Bosons with three-body repulsion on the simple orthorhombic lattice at filling 1/2

Each site of the infinite simple orthorhombic lattice holds any number of bosons, n = b†b. A site has 2 a-axis bonds, 2 b-axis bonds and 2 c-axis bonds.
H = −Σ_a-axis K_ij − 3 Σ_b-axis K_ij − 2 Σ_c-axis K_ij + Σ u_i, with K_ij = b_i†b_j + h.c. and u = −3n(n − 1) + 10n(n − 1)(n − 2).
Bound e, the lowest energy per site at mean density ⟨n⟩ = 1/2.

Bounds and percentage ranges are rounded outwards (lower ends down, upper ends up). Gaps and other percentages come from the printed numbers.

Anderson's bound writes H as a sum of overlapping cluster Hamiltonians h, each at least its lowest level. A chemical potential handles the density: replacing u by v = u + 13.6n shifts e by 6.8. Each h conserves N = Σ n, so small N can be diagonalized (levels at or near the minimum are rounded down, to certified floors). For the tail of large N, h is bounded by a sum of one-site floors, since ±K_ij ≤ n_i + n_j.
An a-axis bond has h = −K₁₂ + (1/12)(v₁ + v₂). On |1, 1⟩, |2, 0⟩ (symmetrized) it is [34/15, −2; −2, 53/30]. For N = 0…4 the lowest levels are 0, 0.133, 0.001, 0.436, 1.606. For whole n the floor is (5/6)n³ − 2.75n² + 2.05n ≥ 5n − 11.1 on each end, so h ≥ 5N − 22.2, which is at least 2.8 from N = 5 on.
A b-axis bond has 3 times the h of an a-axis bond.
A c-axis bond has 2 times the h of an a-axis bond.
So e ≥ −6.8 + 0 + 0 + 0 ≥ −6.800.

For the star of bonds around a site, let h be 0.52u + 6.39n at the centre, plus the mean of 0.09u + 1.05n − K over its 2 a-axis neighbours, plus the mean of 0.23u + 3.15n − 3K over its 2 b-axis neighbours, plus the mean of 0.16u + 2.1n − 2K over its 2 c-axis neighbours. For N = 0…3 the lowest levels are 0, 0.095, 0.046, 0.0002, and none is below 0.0006 from there to N = 16. For whole n the floor is 5.2n³ − 17.16n² + 12.35n ≥ 3n − 8.34 on the centre, 0.45n³ − 1.485n² + 1.06n ≥ 3n − 7.035 on each of 2 tips, 1.15n³ − 3.795n² + 2.72n ≥ 3n − 6.54 on each of 2 tips and 0.8n³ − 2.64n² + 1.89n ≥ 3n − 6.38 on each of 2 tips, so h ≥ 3N − 48.25, which is at least 2.75 from N = 17 on. The stars add up to H with u replaced by u + 12.69n, so e ≥ −6.345 + 0 ≥ −6.345.

Trial states bound e from above. The best Gutzwiller product of one-site states that was found has probabilities P(0), P(1), … ≈ 0.597, 0.308, 0.092, 0.003, <0.001, … with |⟨b⟩| = 0.69. From its unrounded amplitudes, on-site energy −0.432 and hopping −5.7925 give e ≤ −6.224. Products of clusters of 2 sites, holding 1/2 of the b-axis bonds, give −6.230. Those of 4 sites, holding 3/4 of the b-axis bonds, give −6.234.

In the table, a cluster's bonds first have equal weights within a class, each with its share of its ends. Then each u, n and bond gets its own weight. The chemical potential is optimized for every entry. Sectors up to the listed N are certified one by one, on symmetric states, which hold the lowest level by Perron–Frobenius. Gaps from the reweighted bounds to −6.234 are relative to T = 5.80, the size of the hopping energy in the cluster product.
clusters | sites | N ≤ | states in the largest sector | e ≥ (equal) | e ≥ (reweighted) | gap | seconds
bonds | 2, 2, 2 | 24 | 13 | −6.797 | −6.797 | 9.7% | 0.2
4-rings | 4, 4, 4 | 10 | 76 | −6.448 | −6.440 | 3.6% | 0.3
stars | 7 | 17 | 18876 | −6.346 | −6.345 | 1.9% | 10

For the stars, leaving the weights of n or of u unoptimized gives −6.345 or −6.345. With all weights free, also making equivalent sites agree on every P(n) up to n = 4 adds nothing visible. At the reweighted optimum (−6.345) the 7-site cluster has N = 0, 3 and 4 with weights 0.05, 0.30 and 0.65, and P(n) ≈ 0.592, 0.317, 0.089, 0.002, <0.001, … on a site of degree 6, against 0.597, 0.309, 0.092, 0.002, <0.001, … in the cluster product. Thus −6.345 ≤ e ≤ −6.234, and the Gutzwiller bound is too high by 0.17% to 2.1% of T.

With the hopping scaled by s, using reweighted 4-rings:
s | e ≥ | Gutzwiller e ≤ | its largest |⟨b⟩|
1/4 | −2.178 | −2.033 | 0.64
1/2 | −3.515 | −3.368 | 0.68
3/4 | −4.964 | −4.784 | 0.69
5/4 | −7.926 | −7.678 | 0.70
3/2 | −9.417 | −9.139 | 0.70
2 | −12.406 | −12.079 | 0.70
As e is concave in s, the true hopping energy at s = 1 is at least (−12.406 + 6.234)/1 = −6.172 and at most (−6.234 + 3.515)/0.5 = −5.438.